O(2) quantum rotors on the breathing pyrochlore lattice

Each site of the infinite breathing pyrochlore lattice (up and down tetrahedra share corners) has a unit vector n with 2 components, whose squared angular momentum L² has levels l². A site has 3 up bonds and 3 down bonds.
H = ½ Σ L_i² − 0.2 Σ_up n_i·n_j − 0.1 Σ_down n_i·n_j.
Bound the ground-state energy per site, e.

Bounds are rounded outwards (lower ones down, upper ones up). Gaps come from the printed bounds.

Write the coupling as −0.45n·γn, where the matrix γ has 2/9 on up bonds and 1/9 on down bonds. Then −1 ≤ γ ≤ 1, and dropping L² gives e ≥ −0.45. Next give each bond the share |γ_ij| of its ends' kinetic energy. Its ground state is rotation invariant, and there it is |γ_ij| times the pendulum L² − 0.9 cos θ, with cos θ = n_i·n_j, which is tridiagonal on the zonal harmonics C_l, since cos θ C_l = ½(C_(l+1) + C_|l−1|). Its off-diagonal entries are negative, so putting any positive numbers in place of the C_l bounds it by the least ratio of a row's value to its C_l. Successive ratios C_l/C_(l−1) = 0.354, 0.105, 0.0508, 1, 1, … give at least −0.3186. The shares add up to ½ per site, so e ≥ −0.160.

Completing a square gives L_i² ≥ div F_i − F_i² for any tangent field F_i. For a matrix B = b(γ), let F_i be the part of (Bn)_i tangent to the sphere, and s = n_i·(Bn)_i. Then L_i² ≥ B_ii − s + s² − (Bn)_i², and s² − s ≥ −1/4. What is left of H is a quadratic form in unit vectors, which its extreme eigenvalue bounds, so
e ≥ ½ tr b − 1/8 − ½ max(b² + 0.9γ),
with the trace taken per site and the maximum over −1 ≤ γ ≤ 1. Closed walks, with steps u = 2/9 and v = 1/9, give tr γ² = 3u² + 3v² = 5/27, tr γ³ = 6u³ + 6v³ = 2/27, tr γ⁴ = 21u⁴ + 36u²v² + 21v⁴ = 167/2187, tr γ⁵ = 60u⁵ + 90u³v² + 90u²v³ + 60v⁵ = 340/6561 and tr γ⁶ = 183u⁶ + 459u⁴v² + 228u³v³ + 459u²v⁴ + 183v⁶ ≈ 0.0431, while tr γ = 0.
b = 0.841 − 0.535γ has tr b = 0.841 and b² + 0.9γ = 0.707281 + 0.00013γ + 0.286225γ² ≤ 0.9937, so e ≥ −0.202.
b = 0.951 − 0.538γ − 0.283γ² has tr b ≈ 0.89859 and b² + 0.9γ = 0.904401 − 0.123276γ − 0.248822γ² + 0.304508γ³ + 0.080089γ⁴ ≤ 0.9169, so e ≥ −0.135.
b = 0.954 − 0.49γ − 0.227γ² − 0.129γ³ has tr b ≈ 0.90241 and b² + 0.9γ = 0.910116 − 0.03492γ − 0.193016γ² − 0.023672γ³ + 0.177949γ⁴ + 0.058566γ⁵ + 0.016641γ⁶ ≤ 0.9118, so e ≥ −0.130.
The spherical model's b = √(0.9 − 0.9γ) has tr b ≥ 0.9152 by Gauss quadrature, so e ≥ −0.118, which is the spin-wave energy less 1/8.

From above, independent rotors with |ψ|² = exp(κ cos θ) have ⟨cos θ⟩ = m(κ) = I₁(κ)/I₀(κ) and energy (1/8)κm − 0.45m². At κ = 1.7, m = 0.6418 and e ≤ −0.048. If |ψ|² is the distribution of the directions of correlated Gaussian vectors, the bound is only −0.030.

The table collects the lower bounds, by the degree of b. Gaps to −0.048 are relative to the best trial state's |e|, 0.048.
method | e ≥ | gap | seconds
single bonds | −0.160 | 233% | –
degree 1 | −0.202 | 321% | 0.005
degree 2 | −0.135 | 181% | 0.009
degree 3 | −0.130 | 171% | 0.01
degree 5 | −0.121 | 152% | 0.02
degree 8 | −0.118 | 146% | 0.07
square root | −0.118 | 146% | 0.1
So −0.118 ≤ e ≤ −0.048. Second-order perturbation theory gives −(3/2 × 0.04 + 3/2 × 0.01)/2 ≈ −0.038, above a trial state. Spin waves give −0.45 + 1/2 × 0.915 ≈ 0.01, above a trial state.

With N components, the coupling scaled as N(N − 1), and the better lower bound's gap relative to the size of the upper bound:
N | factor | e ≥ (bonds) | e ≥ (square root) | e ≤ | state | gap
3 | 3 | −0.462 | −0.265 | −0.126 | product | 110%
5 | 10 | −1.490 | −0.712 | −0.419 | Gaussian | 70%
9 | 36 | −5.26 | −2.24 | −1.67 | Gaussian | 34%
16 | 120 | −17.32 | −6.93 | −5.89 | Gaussian | 18%
32 | 496 | −70.95 | −27.37 | −25.22 | Gaussian | 8.5%